Two-electron density-matrix bounds for quintet VCN, (4e, 9o)

The model geometry, chosen for the quintet, is linear, with these bond lengths in Å: V–C 2.00; C–N 1.18. H is the Coulomb Hamiltonian of 4 electrons in the 9 natural orbitals of a ⁵A₂ CASSCF/cc-pVDZ solution, with 16 inner orbitals (10 a₁, 3 b₁, 3 b₂) kept full. This finite model is defined by its integrals in double precision, and its lower bounds say nothing about the continuum.

Orbitals (C2v labels; main atomic weights; outer means beyond the valence shells):
1 (a₁): V 3dδ
2 (b₁), 3 (b₂): V 3dπ
4 (a₁): σ on V; V 4s 74%, V 3d 20%
5 (a₁): σ on V; V 3d 54%, V 4s 13%, non-valence 25%
6 (b₁), 7 (b₂): outer V dπ
8 (a₁): outer V dδ
9 (a₂): V 3dδ

The determinant Φ with occupations |111100000⟩ and unpaired spins up lies at −1035.2278 hartree. E is H's lowest quintet eigenvalue, in millihartree (mEh) from there, and −E will be called the correlation energy. How closely does each positivity condition bound E, and what does it forbid?

Energy bounds are rounded outwards (lower ones down, upper ones up). The gaps and percentages that follow come from the printed numbers, and are rounded down where marked ≥.

⟨H⟩ is linear in the one- and two-electron density matrices (the moments), so its minimum under conditions that every state obeys is a lower bound, here certified in interval arithmetic. The minimizing moments are called the optimum. With annihilators a, occupations n = a†a and their total N, ⟨B†B⟩ ≥ 0 for any linear combination B of monomials aa (D), a†a† (Q) or a†a (G). For aaa (T1) or a†aa (T2), the three-electron terms cancel in ⟨B†B + BB†⟩ ≥ 0. With S_z = S = 2, the sum rules are ⟨X(N↑ − 4)⟩ = ⟨XN↓⟩ = ⟨XS₊⟩ = 0 for X = 1 or a†a. They fix 6 ↑↑, 0 ↑↓ and 0 ↓↓ electron pairs, and 10, 45 and 36 hole pairs. The 1,279 distinct moments fill blocks of these sizes.
operators | A₁ | A₂ | B₁ | B₂
D, Q, ΔS_z = 0 | 25 | 16 | 20 | 20
D, Q, ΔS_z = ±1 | 8 | 8 | 10 | 10
G, ΔS_z = 0 | 50 | 32 | 40 | 40
G, ΔS_z = ±1 | 25 | 16 | 20 | 20
T1, ΔS_z = ±1/2 | 80 | 80 | 82 | 82
T1, ΔS_z = ±3/2 | 16 | 24 | 22 | 22
T2, ΔS_z = ±1/2 | 276 | 249 | 264 | 264
T2, ΔS_z = ±3/2 | 80 | 80 | 82 | 82

H couples Φ by V = 70 mEh to a function with occupations |101011000⟩ that lies Δ = 1046 above it, so those two alone reach about Δ/2 − √(V² + Δ²/4) = −4.7. Full CI (36 ⁵A₂ functions) gives a state Ψ with the leading weights |111100000⟩ 0.985, |101011000⟩ 0.0027, |110010100⟩ 0.0027, |011010010⟩ 0.0022, |100101100⟩ 0.0022, |001101010⟩ 0.0020 and occupations 0.994, 0.993, 0.993, 0.992, 0.008, 0.007, 0.007, 0.006, 0.000. Ψ proves E ≤ −23.6590 and is numerically exact, so a lower bound's gap to that is its own slack. Among cheaper upper bounds, CISD (23 functions) gives −23.35 and CISDT (35 functions) gives −23.476, with excitations counted by orbital occupations.

In the ladder, Pauli caps each spin orbital at one electron. An eigenvalue is the least value of a condition's mean square over B with coefficients of norm 1, and the last column has those below −10⁻⁵ of the next two conditions, at each optimum.
conditions | E ≥ | gap | gap over −E | seconds | eigenvalues
D | −228 | 204.341 | 864% | 1.2 | Q −1.0, G −3.9
D+Pauli | −184.1 | 160.441 | 678% | 1.2 | Q −0.93, G −1.9
DQ | −92.2 | 68.541 | 290% | 1.4 | G −0.22, T1 −0.094
DG | −24.314 | 0.655 | 2.8% | 1.4 | Q −0.00047, T1 −0.0012
DQG | −24.290 | 0.631 | 2.7% | 1.5 | T1 −0.00084, T2 −0.0012
DQG+T1 | −23.909 | 0.250 | 1.1% | 2.6 | T2 −0.00026
DQG+T2 | −23.6966 | 0.0376 | 0.16% | 5.5 | –
DQG+T1+T2 | −23.6963 | 0.0373 | 0.16% | 6.5 | –

The D+Pauli optimum violates Q, for example on orbitals 2, 3 [V 3dπ]. For B = a†₂↑a†₃↑, B†B = (1−n₂↑)(1−n₃↑) = 1 − n₂↑ − n₃↑ + n₂↑n₃↑ has the mean 0.002 in Ψ, but −0.849 in that optimum. In all, Q closes 57% of the D+Pauli gap. Imposing this inequality alone gives E ≥ −181.2, or 3.2% of the gain from Q. All of Q on these 2 orbitals gives E ≥ −181.2, or 3.2% of that gain.

The DQ optimum violates G, for example on orbitals 1 [V 3dδ], 3 [V 3dπ], 4, 5 [σ on V], 7 [outer V dπ] and 8 [outer V dδ]. Take B₁ = a†₇↑a₃↑, B₂ = a†₅↑a₄↑ and B₃ = a†₁↑a₈↑.
rounded mean of | Ψ | DQ
B₁†B₁ = n₃↑(1−n₇↑) = n₃↑ − n₃↑n₇↑ | 0.992 | 0.963
B₂†B₂ = n₄↑(1−n₅↑) = n₄↑ − n₄↑n₅↑ | 0.992 | 0.949
B₃†B₃ = (1−n₁↑)n₈↑ = n₈↑ − n₁↑n₈↑ | 0.006 | 0.037
B₁†B₂ = a†₃↑a₇↑a†₅↑a₄↑ = −a†₃↑a†₅↑a₇↑a₄↑ | −0.005 | 0.002
B₁†B₃ = a†₃↑a₇↑a†₁↑a₈↑ = −a†₁↑a†₃↑a₈↑a₇↑ | −0.045 | −0.181
B₂†B₃ = a†₄↑a₅↑a†₁↑a₈↑ = −a†₁↑a†₄↑a₈↑a₅↑ | 0.047 | 0.189
For B = B₁ − B₂ + 4B₃, the last column gives ⟨B†B⟩ = 0.963 + 0.949 + 16×0.037 − 2×0.002 − 8×0.181 − 8×0.189 = −0.460, against 1.354 in Ψ. In all, G closes 99.1% of the DQ gap. Imposing this 3×3 block alone gives E ≥ −85.0, or 11% of the gain from G. All of G on these 6 orbitals gives E ≥ −66.3, or 38% of that gain.

The DG optimum violates Q, for example on orbitals 2 [V 3dπ], 4, 5 [σ on V], 6, 7 [outer V dπ] and 9 [V 3dδ]. Take B₁ = a†₇↑a†₉↑, B₂ = a†₅↑a†₆↑ and B₃ = a†₂↑a†₄↑.
rounded mean of | Ψ | DG
B₁†B₁ = (1−n₇↑)(1−n₉↑) = 1 − n₇↑ − n₉↑ + n₇↑n₉↑ | 0.99247 | 0.99187
B₂†B₂ = (1−n₅↑)(1−n₆↑) = 1 − n₅↑ − n₆↑ + n₅↑n₆↑ | 0.98773 | 0.98738
B₃†B₃ = (1−n₂↑)(1−n₄↑) = 1 − n₂↑ − n₄↑ + n₂↑n₄↑ | 0.00294 | 0.00345
B₁†B₂ = a₉↑a₇↑a†₅↑a†₆↑ = a†₅↑a†₆↑a₉↑a₇↑ | −0.00069 | −0.00102
B₁†B₃ = a₉↑a₇↑a†₂↑a†₄↑ = a†₂↑a†₄↑a₉↑a₇↑ | −0.01243 | −0.01905
B₂†B₃ = a₆↑a₅↑a†₂↑a†₄↑ = a†₂↑a†₄↑a₆↑a₅↑ | 0.05205 | 0.05555
For B = B₁ − 3B₂ + 50B₃, the last column gives ⟨B†B⟩ = 0.99187 + 9×0.98738 + 2500×0.00345 + 6×0.00102 − 100×0.01905 − 300×0.05555 = −0.06059, against 0.37818 in Ψ. In all, Q closes 3.7% of the DG gap. Imposing this 3×3 block alone gains next to nothing. All of Q on these 6 orbitals gains next to nothing.

The DQG optimum violates T1, for example on orbitals 2 [V 3dπ], 4 [σ on V], 6, 7 [outer V dπ] and 9 [V 3dδ]. Take B₁ = a₉↑a₇↑a₆↑ and B₂ = a₆↑a₄↑a₂↑ (braces are anticommutators).
rounded mean of | Ψ | DQG
{B₁†, B₁} = n₆↑n₇↑n₉↑ + (1−n₆↑)(1−n₇↑)(1−n₉↑) = 1 − n₆↑ − n₇↑ − n₉↑ + n₆↑n₇↑ + n₆↑n₉↑ + n₇↑n₉↑ | 0.9877 | 0.9874
{B₂†, B₂} = n₂↑n₄↑n₆↑ + (1−n₂↑)(1−n₄↑)(1−n₆↑) | 0.0002 | 0.0000
{B₁†, B₂} = [n₆↑ + (1−n₆↑)]a†₇↑a†₉↑a₄↑a₂↑ = a†₇↑a†₉↑a₄↑a₂↑ | −0.0124 | −0.0192
In the last column B₂ has a mean square of about zero, which by Cauchy–Schwarz leaves no room for such a cross term. For B = B₁ + 33B₂, ⟨B†B + BB†⟩ = 0.9874 + 1089×0.0000 − 66×0.0192 = −0.2798, against 0.3871 in Ψ. In all, T1 closes 60% of the DQG gap. Imposing this 2×2 block alone gives E ≥ −24.278, or 3.1% of the gain from T1. All of T1 on these 5 orbitals gives E ≥ −24.277, or 3.4% of that gain.

The DQG optimum violates T2, for example on orbitals 1 [V 3dδ], 2, 3 [V 3dπ], 5 [σ on V] and 6, 7 [outer V dπ]. Take B₁ = a†₁↑a₇↑a₆↑, B₂ = a†₅↑a₇↑a₂↑ and B₃ = a†₅↑a₆↑a₃↑.
rounded mean of | Ψ | DQG
{B₁†, B₁} = (1−n₁↑)n₆↑n₇↑ + n₁↑(1−n₆↑)(1−n₇↑) = n₁↑ − n₁↑n₆↑ − n₁↑n₇↑ + n₆↑n₇↑ | 0.9857 | 0.9853
{B₂†, B₂} = n₂↑(1−n₅↑)n₇↑ + (1−n₂↑)n₅↑(1−n₇↑) | 0.0048 | 0.0048
{B₃†, B₃} = n₃↑(1−n₅↑)n₆↑ + (1−n₃↑)n₅↑(1−n₆↑) | 0.0048 | 0.0048
{B₁†, B₂} = −[n₇↑ + (1−n₇↑)]a†₅↑a†₆↑a₂↑a₁↑ = −a†₅↑a†₆↑a₂↑a₁↑ | 0.0079 | 0.0169
{B₁†, B₃} = [n₆↑ + (1−n₆↑)]a†₅↑a†₇↑a₃↑a₁↑ = a†₅↑a†₇↑a₃↑a₁↑ | −0.0079 | −0.0169
{B₂†, B₃} = [(1−n₅↑) + n₅↑]a†₂↑a†₇↑a₆↑a₃↑ = a†₂↑a†₇↑a₆↑a₃↑ | 0.0046 | 0.0049
For B = B₁ − 18B₂ + 18B₃, the last column gives ⟨B†B + BB†⟩ = 0.9853 + 324×0.0048 + 324×0.0048 − 36×0.0169 − 36×0.0169 − 648×0.0049 = −0.2963, against 0.5465 in Ψ. In all, T2 closes 94% of the DQG gap. Imposing this 3×3 block alone gives E ≥ −24.235, or 9.3% of the gain from T2. All of T2 on these 6 orbitals gives E ≥ −24.205, or 14% of that gain.

T2 closes 85% of the DQG+T1 gap. Its eigenvalue −0.00026 at that optimum belongs to B = 0.61 n₇↑a₃↑ − 0.33 a†₆↑a₇↑a₂↑ + 0.32 n₆↑a₃↑ + 0.30 a†₈↑a₇↑a₁↑ + 0.28 n₈↑a₃↑ + …

The optima's moments, here and above, are uncertified. In this selection, n with no arrow counts both spins, and S is an orbital's spin.
rounded mean of | Ψ | DQG+T1+T2 | DQG+T1 | DQG | DQ
n₁ | 0.994 | 0.993 | 0.993 | 0.993 | 0.963
n₂, n₃ | 0.993 | 0.993 | 0.992 | 0.992 | 0.963
n₄ | 0.992 | 0.992 | 0.992 | 0.991 | 0.949
n₅ | 0.008 | 0.008 | 0.008 | 0.009 | 0.051
n₆, n₇ | 0.007 | 0.007 | 0.007 | 0.008 | 0.037
n₈ | 0.006 | 0.007 | 0.007 | 0.007 | 0.037
n₉ | 0.000 | 0.000 | 0.001 | 0.001 | 0.001
S₁·S₂ | 0.247 | 0.247 | 0.247 | 0.247 | 0.240
S₁·S₄ | 0.247 | 0.247 | 0.247 | 0.247 | 0.237

So −23.6963 ≤ E ≤ −23.6590. CISD provably holds at least 23.35/24.290 ≥ 96.1% of the correlation energy by DQG, and 23.35/23.6963 ≥ 98.5% by DQG+T1+T2.